Borromean windows of AAABB and its parts, in hollow wells

Particles move in the three-dimensional continuum at zero total momentum, with H = Σkᵢpᵢ² + gΣxᵢⱼ v(rᵢⱼ), p = −i∇ and v(r) = −r exp(−r). Here k = ħ²/2m is 1 for A and 1 for B, and x is 0.8 for AA, 1 for AB and 0 for BB. Like particles are bosons. For AAA, AAB, ABB, AAAB, AABB and AAABB, numbered as written, bound the critical g above which H has negative spectrum. Which can be bound while none of their parts is?

Bounds are rounded outwards (lower ones down, upper ones up), which can only narrow a proved window. The table's ratios come from the printed bounds, and are also rounded outwards.

Counting nodes at zero energy shows that p² + gv first binds at g₀ ∈ [0.67668, 0.67669]. So a pair binds at g₀(kᵢ + kⱼ)/x, which is in [1.6917, 1.6918] for AA and [1.3533, 1.3534] for AB.
If the kinetic energy T is at least Σaᵢⱼpᵢⱼ², with each pᵢⱼ conjugate to rᵢⱼ, then H ≥ 0 for g ≤ g₀ min(a/x). The naive shares (kᵢ + kⱼ)/(number of bodies − 1) drop each pair's overall motion, and Hall and Post's (kᵢ + kⱼ)(mᵢ + mⱼ)/Σm do not. Better still, take a simplex with squared edges Dᵢⱼ, put (Dⱼₗ − Dᵢₗ)/2Dᵢⱼ of each spectator's pₗ into pᵢⱼ, match T whenever pᵢ = −pⱼ and the rest vanish, and tune D until a is nearly proportional to x. Shares and their equations are exact rationals, used unrounded, and decimals of a/x are rounded down. In the other direction, a trial state has negative energy above g = ⟨T⟩/⟨−Σxv⟩.

AAA. For AA, the naive a/x = 5/4 gives 0.8458, and Hall and Post's 5/3 gives 1.1278. A Gaussian with ⟨r²⟩ ≈ 32.5 has ⟨T⟩ ≤ 0.2773 and ⟨Σxv⟩ ≤ −0.1668, so its energy is negative from g = 1.6625.

AAB. For AA and AB, the naive a/x = (5/4, 1) gives 0.6766, and Hall and Post's (5/3, 4/3) gives 0.9022. Edges D₁₂ = 23 and D₁₃ = 21 give p₁₂ = (p₁ − p₂)/2 and p₁₃ = (p₁ − p₃)/2 − (1/21)p₂. Matching needs
a₁₂ + 0.5998 a₁₃ ≈ 2
(1/4) a₁₂ + 1.2046 a₁₃ ≈ 2
so T ≈ 1.147 p₁₂² + 1.422 (p₁₃² + p₂₃²). Now a/x ≥ (1.433, 1.422), and nothing binds up to 0.9622. A Gaussian with ⟨r²⟩ ≈ (34.6, 31.7) has ⟨T⟩ ≤ 0.2764 and ⟨Σxv⟩ ≤ −0.1944, so its energy is negative from g = 1.4219.

ABB. For AB, the naive a/x = 1 gives 0.6766, and Hall and Post's 4/3 gives 0.9022. Edges D₁₂ = 26 and D₂₃ = 38 give p₁₂ = (p₁ − p₂)/2 + (3/13)p₃ and p₂₃ = (p₂ − p₃)/2. Matching needs
(725/676) a₁₂ + (1/4) a₂₃ = 2
(361/338) a₁₂ + a₂₃ = 2
so T = (676/363) (p₁₂² + p₁₃²) + (4/363) p₂₃². Now a/x ≥ 1.862, and nothing binds up to 1.2599. A Gaussian with ⟨r²⟩ ≈ (32.5, 47.5) has ⟨T⟩ ≤ 0.2587 and ⟨Σxv⟩ ≤ −0.1390, so its energy is negative from g = 1.8612.

AAAB. For AA and AB, the naive a/x = (5/6, 2/3) gives 0.4511, and Hall and Post's (5/4, 1) gives 0.6766. Edges D₁₂ = 11 and D₁₄ = 10 give p₁₂ = (p₁ − p₂)/2 and p₁₄ = (p₁ − p₄)/2 − (1/20)(p₂ + p₃). Matching needs
(3/2) a₁₂ + (121/200) a₁₄ = 2
(1/2) a₁₂ + (281/200) a₁₄ = 2
so T = (320/361) (p₁₂² + p₁₃² + p₂₃²) + (400/361) (p₁₄² + p₂₄² + p₃₄²). Now a/x ≥ (1.108, 1.108), and nothing binds up to 0.7497. A Gaussian with ⟨r²⟩ ≈ (34.1, 31.3) has ⟨T⟩ ≤ 0.4143 and ⟨Σxv⟩ ≤ −0.3749, so its energy is negative from g = 1.1051.

AABB. For AA and AB, the naive a/x = (5/6, 2/3) gives 0.4511, and Hall and Post's (5/4, 1) gives 0.6766. Edges D₁₂ = 43, D₁₃ = 47 and D₃₄ = 60 give p₁₂ = (p₁ − p₂)/2, p₁₃ = (p₁ − p₃)/2 + (2/47)p₂ + (13/94)p₄ and p₃₄ = (p₃ − p₄)/2. Matching needs
a₁₂ + 0.8370 a₁₃ ≈ 2
(1/4) a₁₂ + 1.4344 a₁₃ + (1/4) a₃₄ ≈ 2
1.6297 a₁₃ + a₃₄ ≈ 2
so T ≈ 0.9763 p₁₂² + 1.223 (p₁₃² + p₁₄² + p₂₃² + p₂₄²) + 0.006920 p₃₄². Now a/x ≥ (1.220, 1.222), and nothing binds up to 0.8255. A Gaussian with ⟨r²⟩ ≈ (30.3, 33.0, 42.0) has ⟨T⟩ ≤ 0.4069 and ⟨Σxv⟩ ≤ −0.3334, so its energy is negative from g = 1.2205.

AAABB. For AA and AB, the naive a/x = (5/8, 1/2) gives 0.3383, and Hall and Post's (1, 4/5) gives 0.5413. Edges D₁₂ = 46, D₁₄ = 48 and D₄₅ = 57 give p₁₂ = (p₁ − p₂)/2, p₁₄ = (p₁ − p₄)/2 + (1/48)(p₂ + p₃) + (3/32)p₅ and p₄₅ = (p₄ − p₅)/2. Matching needs
(3/2) a₁₂ + 0.9184 a₁₄ ≈ 2
(1/2) a₁₂ + 1.7182 a₁₄ + (1/4) a₄₅ ≈ 2
2.1152 a₁₄ + a₄₅ ≈ 2
so T ≈ 0.7557 (p₁₂² + p₁₃² + p₂₃²) + 0.9435 (p₁₄² + p₁₅² + p₂₄² + p₂₅² + p₃₄² + p₃₅²) + 0.004341 p₄₅². Now a/x ≥ (0.9445, 0.9434), and nothing binds up to 0.6383. A Gaussian with ⟨r²⟩ ≈ (31.6, 32.8, 39.0) has ⟨T⟩ ≤ 0.5496 and ⟨Σxv⟩ ≤ −0.5838, so its energy is negative from g = 0.9415.

Sums of correlated Gaussians (their number and time in brackets) give upper bounds. The last column is the critical g relative to the g at which one of the cluster's pairs first binds, so it is at most 1.
cluster | critical g ≥ | ≤, small basis | ≤, large basis | ratio
AAA | 1.1278 | 1.3479 (8, 0.4 s) | 1.3463 (32, 5.6 s) | [0.666, 0.796]
AAB | 0.9622 | 1.1556 (8, 0.2 s) | 1.1482 (32, 1.9 s) | [0.710, 0.849]
ABB | 1.2599 | 1.3581 (8, 0.2 s) | 1.3438 (32, 1.2 s) | [0.930, 0.993]
AAAB | 0.7497 | 0.9551 (6, 0.6 s) | 0.9489 (28, 9.0 s) | [0.553, 0.702]
AABB | 0.8255 | 1.0296 (10, 0.5 s) | 1.0263 (48, 18 s) | [0.609, 0.759]
AAABB | 0.6383 | 0.8313 (6, 1.3 s) | 0.8276 (28, 36 s) | [0.471, 0.612]
AAA is bound with no bound part for 1.3463 < g ≤ 1.6917. AAB is bound with no bound part for 1.1482 < g ≤ 1.3533. ABB is bound with no bound part for 1.3438 < g ≤ 1.3533. AAAB is bound with no bound part for 0.9489 < g ≤ 0.9622. AABB has negative spectrum before any pair does, but AAB is only excluded up to 0.9622, so which of them binds first is undecided. AAABB has negative spectrum before any pair does, but AAAB is only excluded up to 0.7497, so which of them binds first is undecided.